12 repelling beads joined by 16 springs

Classical beads a to l move in three dimensions. Each of the springs ab, ah, ai, bc, cd, de, dk, ef, ek, fg, gh, hi, ij, il, jk, kl has the energy r²/2, and each of the 66 pairs of beads adds 1/r², r being their distance. Springs can cross. Enclose the lowest energy E₀.

Bounds are rounded outwards (lower ones down, upper ones up), the best c down, and energies in other dimensions up. Unless stated otherwise, gaps come from the printed bounds.

For any w > 0, 1/r² ≥ m(w) − wr²/2 with m = √(2w), and equality at w = 2/r⁴. Giving each pair a weight w leaves Σ m(w) plus a quadratic form in the positions, with the matrix Ω = L − L(w), where L is the springs' graph Laplacian and L(w) that of the weights. So Ω ⪰ 0 proves E₀ ≥ Σ m(w).

Equal weights. The degrees are 3, 2, 2, 3, 3, 2, 2, 3, 4, 2, 4, 2, and det(λ − L) = λ(λ − 2)(λ² − 5λ + 3)(λ² − 7λ + 11)(λ³ − 9λ² + 21λ − 12)(λ³ − 9λ² + 23λ − 14). Its lowest nonzero root, 0.6972, must cover the eigenvalue 12w of L(w), so w = 0.0581 and E₀ ≥ 22.49.

Paths. There are 16, 22, 24, 4 pairs at graph distances D = 1, 2, 3, 4. Try w = c/D⁴. By Cauchy–Schwarz a pair's r² is at most D times the sum of r² along a shortest path, so it loads each spring there by c/D³, shared equally among such paths. The loads, divided by c, are
ab cd ef gh: 1 + 3/8 + 6/27 + (3/2)/64 = 1.6207
ai dk ek hi ij il jk kl: 1 + 3/8 + 4/27 + (1/2)/64 = 1.531
bc fg: 1 + 2/8 + 5/27 + (3/2)/64 = 1.4586
ah de: 1 + 2/8 + 3/27 + (3/2)/64 = 1.3845
Loads up to 1 keep Ω ⪰ 0, so c ≈ 0.6170. The unrounded c gives m ≈ 1.1109, 0.2777, 0.1234, 0.0694 and E₀ ≥ 27.12. Testing Ω directly allows c = 0.7122, for 29.14.

Free weights. E is convex in the Gram matrix of the beads, so its minimum in 11 dimensions is easy to find, and its unrounded distances give the best w, here rounded down.
pairs | D | r | w | m | r in 3D
ab cd ef gh | 1 | 1.421 | 0.49 | 0.9899 | 1.42
ah de | 1 | 1.321 | 0.656 | 1.1454 | 1.31
ai dk ek hi | 1 | 1.368 | 0.571 | 1.0686 | 1.38
bc fg | 1 | 1.366 | 0.574 | 1.0714 | 1.37
ij il jk kl | 1 | 1.400 | 0.521 | 1.0208 | 1.40
ac bd eg fh | 2 | 2.439 | 0.0565 | 0.3362 | 2.44
ag bh ce df | 2 | 2.540 | 0.048 | 0.3098 | 2.51
aj al dj dl ej el hj hl | 2 | 2.464 | 0.0542 | 0.3292 | 2.30–2.69
bi ck fk gi | 2 | 2.446 | 0.0558 | 0.3341 | 2.47
ik | 2 | 1.969 | 0.132 | 0.5138 | 1.97
jl | 2 | 1.574 | 0.325 | 0.8062 | 1.49
ad eh | 3 | 2.875 | 0.0292 | 0.2417 | 2.87
af be ch dg | 3 | 3.222 | 0.0185 | 0.1924 | 3.20
ak di ei hk | 3 | 2.744 | 0.0352 | 0.2653 | 2.75
bg cf | 3 | 3.354 | 0.0158 | 0.1778 | 3.29
bj bl cj cl fj fl gj gl | 3 | 3.080 | 0.0222 | 0.2107 | 2.73–3.51
bk ci fi gk | 3 | 2.945 | 0.0265 | 0.2302 | 2.97
ae dh | 4 | 3.164 | 0.0199 | 0.1995 | 3.15
bf cg | 4 | 3.622 | 0.0116 | 0.1523 | 3.56
Ω has the diagonal 0.967, 0.659, 0.659, 0.967, 0.967, 0.659, 0.659, 0.967, 1.449, 0.327, 1.449, 0.327, and exact elimination finds only the positive pivots 0.967, 0.390, 0.253, 0.193, 0.696, 0.360, 0.107, 0.02, 0.009, 0.003, 0.003. So E₀ ≥ 30.60. Weights of 14 digits (0.01 s) give 30.622, and with the best of 150 descents in 3D,
30.622 ≤ E₀ ≤ 30.719.

Relative to the upper bound, the gap is 27% with equal weights, 12% with paths, 5.1% with the best c and 0.32% with free weights. The relaxed optimum spans 4 dimensions (numerically), with Σx² = 13.0, 12.1, 9.24, 1.24 along its principal axes. The trial has Σx² = 13.6, 12.0, 10.1. Of the gap, from unrounded values, 1.8% is the quadratic form Ω, and the tangents lose 98.2%, led by the rows of bj (56.7%), aj (34.4%) and jl (4.8%). The best energies found in 1D (61.143) and in 2D (33.150) obey the same bound.